Completing the square for a cosh-type well in two-dimensional hyperbolic space

(a) A particle in two-dimensional hyperbolic space of curvature −1 has H = −∇² + V with V = (1/2) cosh²r − 16 sech⁴r − 4 sech⁶r (ħ²/2m = 1), where r is the distance from a fixed point. E₀ is its lowest energy. Bound E₀ from below by factorizing H, and from above by a trial state.
(b) As in (a), with V = (1/2) cosh²r − 16 sech⁴r − 20 sech⁶r.
(c) As in (a), with V = (1/2) cosh²r − 16 sech⁴r − 36 sech⁶r.

Bounds are rounded outwards (lower ones down, upper ones up). Gaps, and the percentages by which bounds miss, come from the rounded numbers as printed.

(a) The ground state has no node, so work among radial states. Here ∇²ψ = ψ″ + ψ′ coth r, with weight sinh r. Put y = sech²r ∈ (0, 1], so that y′ = −2y tanh r, tanh²r = 1 − y and V = 1/(2y) − 16y² − 4y³.

For real W(r), integrating ‖ψ′ + Wψ‖² by parts gives H = A†A + U, with A = d/dr + W and U = V + div W − W², where div W = W′ + W coth r. As A†A ≥ 0, E₀ ≥ inf U, and a number lies under U if the difference can be written with no negative term.

With W = ay tanh r, U = 1/(2y) − ay + (−a² + 3a − 16)y² + (a² − 4)y³, and inf U is largest near a = 5.59. For W = 6y tanh r,
  div W = 18y² − 6y and W² = 36y² − 36y³
  U = 1/(2y) − 6y − 34y² + 32y³
  y(U + 481/50) = 1/2 + 481y/50 − 6y² − 34y³ + 32y⁴ = (y − 4/5)²(139/200 + 86y/5 + 32y²) + (69/200)(y − 2/5)² ≥ 0
so E₀ ≥ −481/50 = −9.62.

Upper bound. The mean energy of any trial state is at least E₀. The state ψ = (sech r)^a has ⟨yⁿ⁺¹⟩/⟨yⁿ⟩ = (2a + 2n − 1)/(2a + 2n + 1), and kinetic energy 2a²/(2a + 1). So ⟨H⟩ = 2a²/(2a + 1) + (2a − 1)/(2(2a − 3)) − 16(2a − 1)/(2a + 3) − 4(2a − 1)/(2a + 5), which has a minimum near a = 5.06, and a = 5 gives E₀ ≤ 50/11 + 9/14 − 144/13 − 12/5 < −8.288.

So −9.620 ≤ E₀ ≤ −8.288, a gap of 12% of the zero-point energy (11.2). Numerically (uncertified) E₀ ≈ −8.3036. On the same scale the lower bound misses it by 12%, and the upper by 0.14%. In the numerical state, ⟨A†A⟩ makes up 20% of E₀ + 481/50 and ⟨U + 481/50⟩ the other 80%.

(b) Put y = sech²r ∈ (0, 1], so that y′ = −2y tanh r, tanh²r = 1 − y and V = 1/(2y) − 16y² − 20y³.

With W = ay tanh r, U = 1/(2y) − ay + (−a² + 3a − 16)y² + (a² − 20)y³, and inf U is largest near a = 8.30. For W = 8y tanh r,
  div W = 24y² − 8y and W² = 64y² − 64y³
  U = 1/(2y) − 8y − 56y² + 44y³
  y(U + 20) = 1/2 + 20y − 8y² − 56y³ + 44y⁴ = (y − 11/12)²(1/4 + 74y/3 + 44y²) + (167/576 − 29y/108) ≥ 0
so E₀ ≥ −20.

Upper bound. The state ψ = (sech r)^a has ⟨yⁿ⁺¹⟩/⟨yⁿ⟩ = (2a + 2n − 1)/(2a + 2n + 1), and kinetic energy 2a²/(2a + 1). So ⟨H⟩ = 2a²/(2a + 1) + (2a − 1)/(2(2a − 3)) − 16(2a − 1)/(2a + 3) − 20(2a − 1)/(2a + 5), which has a minimum near a = 7.56, and a = 15/2 gives E₀ ≤ 225/32 + 7/12 − 112/9 − 14 = −5423/288 < −18.829.

So −20.000 ≤ E₀ ≤ −18.829, a gap of 7.1% of the zero-point energy (16.6). Numerically (uncertified) E₀ ≈ −18.8557. On the same scale the lower bound misses it by 6.9%, and the upper by 0.16%. In the numerical state, ⟨A†A⟩ makes up 24% of E₀ + 20 and ⟨U + 20⟩ the other 76%.

(c) Put y = sech²r ∈ (0, 1], so that y′ = −2y tanh r, tanh²r = 1 − y and V = 1/(2y) − 16y² − 36y³.

With W = ay tanh r, U = 1/(2y) − ay + (−a² + 3a − 16)y² + (a² − 36)y³, and inf U is largest near a = 10.5. For W = (52y/5) tanh r,
  div W = 156y²/5 − 52y/5 and W² = 2704y²/25 − 2704y³/25
  U = 1/(2y) − 52y/5 − 2324y²/25 + 1804y³/25
  y(U + 253/8) = 1/2 + 253y/8 − 52y²/5 − 2324y³/25 + 1804y⁴/25 = y(y − 11/12)²(118/3 + 1804y/25) + (323/300)(y − 1925/2907)² + 8753/313956 ≥ 0
so E₀ ≥ −253/8 = −31.625.

With W = (a + by) tanh r, U = 1/(2y) + a − a² + (a² − 2ab + a − b)y + (2ab − b² + 3b − 16)y² + (b² − 36)y³, and inf U is largest near a = 5.50 and b = 4.98. For W = (219/40 + 5y) tanh r,
  div W = 219/40 + 19y/40 + 15y² and W² = 47961/1600 + 39639y/1600 − 119y²/4 − 25y³
  U = 1/(2y) − 39201/1600 − 38879y/1600 + 115y²/4 − 11y³
  y(U + 3819/125) = 1/2 + 48411y/8000 − 38879y²/1600 + 115y³/4 − 11y⁴ = (y − 5/6)²[(1 − y)(7/12 + 11y) + 263/4800] + (1/16)(y − 11/12)² + (5/1152 − 29y/6750) ≥ 0
so E₀ ≥ −3819/125 = −30.552.

Upper bound. The state ψ = (sech r)^a has ⟨yⁿ⁺¹⟩/⟨yⁿ⟩ = (2a + 2n − 1)/(2a + 2n + 1), and kinetic energy 2a²/(2a + 1). So ⟨H⟩ = 2a²/(2a + 1) + (2a − 1)/(2(2a − 3)) − 16(2a − 1)/(2a + 3) − 36(2a − 1)/(2a + 5), which has a minimum near a = 9.64, and a = 10 gives E₀ ≤ 200/21 + 19/34 − 304/23 − 684/25 < −30.494.

So −30.552 ≤ E₀ ≤ −30.494, a gap of 0.28% of the zero-point energy (21.0). Numerically (uncertified) E₀ ≈ −30.5321. On the same scale the lower bounds −31.625 and −30.552 miss it by 5.2% and 0.095%, and the upper by 0.18%. In the numerical state, and for the last W, ⟨A†A⟩ makes up 1% of E₀ + 3819/125 and ⟨U + 3819/125⟩ the other 99%.